Vibrational levels v = 0 to 7 of ³⁷Cl¹⁹F

The ¹Σ⁺ state of ³⁷Cl¹⁹F, not rotating, is modelled in cm⁻¹ on the whole line by

H = −5.373 d²/dx² + V, V = 27420y² + 900y³ + 100y⁴ − 1600y⁵, y = 1 − e⁻ˣ < 1.

Here x = 2(r − 1.638) for a bond length r in Å, and the reduced mass 12.549 u gives the kinetic coefficient K = 5.373. V was fitted to CCSD(T)/def2-TZVPP energies from 1.44 to 1.98 Å (rms error 2 cm⁻¹ about its unrounded minimum) and made to keep a single well outside that range; the rounded numbers define H.

Enclose the eigenvalues E₀ < … < E₇. Could a single Morse curve have these 8 levels? All claims are about this model, not about experiment.

Bounds, including derived ones and any figure marked "at least", are rounded outwards (lower ones down, upper ones up). Unless stated otherwise, widths and differences come from the printed numbers.

A lower bound on E₇ from a trial function needs one on E₈ first. The Morse curve M = 26800y² lies under V, since V − M ≈ 620y² + 900y³ + 100y⁴ − 1600y⁵ is never negative for y ≤ 1 (Sturm's theorem). Its levels, 758.9372(v + ½) − 5.373(v + ½)², are lower bounds by the min–max principle: E₀ ≥ 378.1, E₁ ≥ 1126.3, E₂ ≥ 1863.7, E₃ ≥ 2590.4, E₄ ≥ 3306.4, E₅ ≥ 4011.6, E₆ ≥ 4706.0, E₇ ≥ 5389.7 and E₈ ≥ 6062.7.

As trial functions take φ_v = exp(−(71.1 − v)x − 71.5e⁻ˣ) L_v^(142.2 − 2v)(143e⁻ˣ), with L a Laguerre polynomial. They are the eigenfunctions of a Morse curve close to 27468(y + 0.0014)², and their mean energies ε and variances σ² are rational. Kato's inequalities, ε − σ²/(β − ε) ≤ E_v ≤ ε + σ²/(ε − α) for E_(v−1) ≤ α < ε < β ≤ E_(v+1), pass each level's best bound so far to its neighbour. Going down, the first step is 5466.8170 − 87.752/(6062.7 − 5466.8170) for E₇. Going up from E₀ ≤ 382.581, the first step is 1140.0111 + 54.83/757.4301 for E₁.

v | ε | σ² | lower | upper
0 | 382.5805 | 25.86 | 382.546 | 382.581
1 | 1140.0111 | 54.83 | 1139.937 | 1140.084
2 | 1887.1814 | 52.30 | 1887.110 | 1887.252
3 | 2624.0228 | 40.71 | 2623.966 | 2624.079
4 | 3350.4692 | 33.80 | 3350.421 | 3350.516
5 | 4066.4571 | 38.57 | 4066.402 | 4066.511
6 | 4771.9258 | 57.05 | 4771.843 | 4772.007
7 | 5466.8170 | 87.752 | 5466.669 | 5466.944

Lehmann's method uses all functions at once: if (H − λ)(H − 6062.7) is negative on a j-dimensional space, at least j levels lie between λ and 6062.7, and as at most 8 lie below that, E_(8−j) > λ. Take exp(−(64.1 + k)x − 71.5e⁻ˣ) for k = 0, …, N − 1, which span φ₀ to φ₇ at N = 8. With Ritz values from above, the widths for some of the levels, in parts per million of the fundamental (757.5 cm⁻¹), are as follows. The first row is the table above, and the others are taken before rounding. Only the first row's time includes optimizing the exponents.

functions | E₀ | E₁ | E₃ | E₅ | E₆ | E₇ | time
one each | 46 | 190 | 150 | 140 | 220 | 360 | 600 ms
N = 8 | <0.001 | <0.001 | 0.25 | 18 | 34 | 130 | 8 ms
N = 12 | <0.001 | <0.001 | <0.001 | <0.001 | 0.0020 | 2.3 | 10 ms
N = 16 | <0.001 | <0.001 | <0.001 | <0.001 | <0.001 | <0.001 | 10 ms

For v = 2, 3 and 4, ε is provably below E_v (by up to 0.0074), so the mean alone would have been a false upper bound. The best of these enclosures for ³⁷Cl¹⁹F, rounded outwards, are:

v | E_v | E_v − 2E_(v−1) + E_(v−2)
0 | [382.54765, 382.54766] | –
1 | [1140.00693, 1140.00694] | –
2 | [1887.18876, 1887.18877] | [−10.27747, −10.27743]
3 | [2624.03017, 2624.03018] | [−10.34044, −10.34040]
4 | [3350.46980, 3350.46981] | [−10.40180, −10.40176]
5 | [4066.44793, 4066.44794] | [−10.46152, −10.46148]
6 | [4771.90653, 4771.90654] | [−10.51955, −10.51951]
7 | [5466.78934, 5466.78935] | [−10.57581, −10.57577]

A Morse spectrum has equal second differences, so these levels are not one. Extrapolating it from the lowest three gives 21E₂ − 35E₁ + 15E₀ for v = 7. That lies in [5468.93581, 5468.93652], and is too high by at least 2.1 cm⁻¹.

Gaps and ratios use the printed bounds unless stated. Intermediate decimals and uncertified values are each rounded from full precision.